The spectral gap from a supersymmetric partner

(a) On the line let W = x³ + 2x² + 2x and H₋ = −d²/dx² + W² − W′. Bound the gap Δ above its ground state.
(b) As in (a), with W = x³ + 3x² + 2x.

Bounds are rounded outwards (lower ones down, upper ones up). Percentages come from the rounded numbers as printed.

(a) With Q = d/dx + W, H₋ = Q†Q annihilates the normalizable exp(−∫W). QQ† has the same spectrum without that zero, so Δ is the lowest level of H = QQ† = −d²/dx² + V, with V = W² + W′. Here V = x⁶ + 4x⁵ + 8x⁴ + 8x³ + 7x² + 4x + 2.

As H = H₋ + 2W′ and
  2W′ − 4/3 = 6x² + 8x + 8/3 = 6(x + 2/3)² ≥ 0
the Bakry–Émery bound is Δ ≥ 4/3 > 1.33.

For real w(x), integrating ‖ψ′ + wψ‖² by parts gives H = A†A + U, with A = d/dx + w and U = V + w′ − w². As A†A ≥ 0, Δ ≥ inf U, and a number lies under U if the difference can be written with no negative term.

With w = ax², U = x⁶ + 4x⁵ + (8 − a²)x⁴ + 8x³ + 7x² + (2a + 4)x + 2, and inf U is largest near a = −1.22. For w = −x²,
  w′ = −2x and w² = x⁴
  U = x⁶ + 4x⁵ + 7x⁴ + 8x³ + 7x² + 2x + 2
  U − 9/5 = x⁶ + 4x⁵ + 7x⁴ + 8x³ + 7x² + 2x + 1/5 = x⁴(x + 2)² + 3(x² + 4x/3 + 1/4)² + x²/6 + 1/80 ≥ 0
so Δ ≥ 9/5 = 1.8.

With w = bx + a, U = x⁶ + 4x⁵ + 8x⁴ + 8x³ + (7 − b²)x² + (4 − 2ab)x − a² + b + 2, and inf U is largest near a = 1.00 and b = 2.00. For w = 2x + 1,
  w′ = 2 and w² = 4x² + 4x + 1
  U = x⁶ + 4x⁵ + 8x⁴ + 8x³ + 3x² + 3
  U − 3 = x⁶ + 4x⁵ + 8x⁴ + 8x³ + 3x² = x²(x + 1)²[(x + 1)² + 2] ≥ 0
so Δ ≥ 3.

No orthogonality is needed for an upper bound on the partner. Take ψ = φ = e^(−5(x + 1/2)²/4), so that ψ′/φ = −5x/2 − 5/4. Averaging over the normalized φ², x is Gaussian with mean −1/2 and variance 1/5, so ⟨x⟩ = −1/2, ⟨x²⟩ = 9/20, ⟨x³⟩ = −17/40, ⟨x⁴⟩ = 193/400, ⟨x⁵⟩ = −93/160 and ⟨x⁶⟩ = 1237/1600. Then
  kinetic = ⟨25x²/4 + 25x/4 + 25/16⟩ = 45/16 − 25/8 + 25/16 = 5/4
  potential = ⟨x⁶ + 4x⁵ + 8x⁴ + 8x³ + 7x² + 4x + 2⟩ = 1237/1600 − 93/40 + 193/50 − 17/5 + 63/20 − 2 + 2 = 3293/1600
and Δ ≤ 5/4 + 3293/1600 = 5293/1600 < 3.31.

So 3.00 ≤ Δ ≤ 3.31, a gap of 9.5% of Δ itself. Numerically (uncertified) Δ ≈ 3.278. On the same scale the lower bounds 1.33, 1.80 and 3.00 miss it by 59%, 45% and 8.5%, and the upper by 0.98%.

(b) Here V = x⁶ + 6x⁵ + 13x⁴ + 12x³ + 7x² + 6x + 2.

The Bakry–Émery bound Δ ≥ inf 2W′ says nothing, as 2W′ = 6x² + 12x + 4 gets down to about −2.0.

With w = bx + a, U = x⁶ + 6x⁵ + 13x⁴ + 12x³ + (7 − b²)x² + (6 − 2ab)x − a² + b + 2, and inf U is largest near a = 1.73 and b = 1.73. For w = 43x/25 + 43/25,
  w′ = 43/25 and w² = 1849x²/625 + 3698x/625 + 1849/625
  U = x⁶ + 6x⁵ + 13x⁴ + 12x³ + 2526x²/625 + 52x/625 + 476/625
  U − 18/25 = (x + 1)²[x²(x + 2)² + 26/625] ≥ 0
so Δ ≥ 18/25 = 0.72.

Take ψ = φ = e^(−(x + 1)²), so that ψ′/φ = −2x − 2. Averaging over the normalized φ², x is Gaussian with mean −1 and variance 1/4, so ⟨x⟩ = −1, ⟨x²⟩ = 5/4, ⟨x³⟩ = −7/4, ⟨x⁴⟩ = 43/16, ⟨x⁵⟩ = −71/16 and ⟨x⁶⟩ = 499/64. Then
  kinetic = ⟨4x² + 8x + 4⟩ = 5 − 8 + 4 = 1
  potential = ⟨x⁶ + 6x⁵ + 13x⁴ + 12x³ + 7x² + 6x + 2⟩ = 499/64 − 213/8 + 559/16 − 21 + 35/4 − 6 + 2 = −9/64
and Δ ≤ 1 − 9/64 = 55/64 < 0.860.

So 0.720 ≤ Δ ≤ 0.860, a gap of 17% of Δ itself. Numerically (uncertified) Δ ≈ 0.8459. On the same scale the lower bound misses it by 15%, and the upper by 1.7%.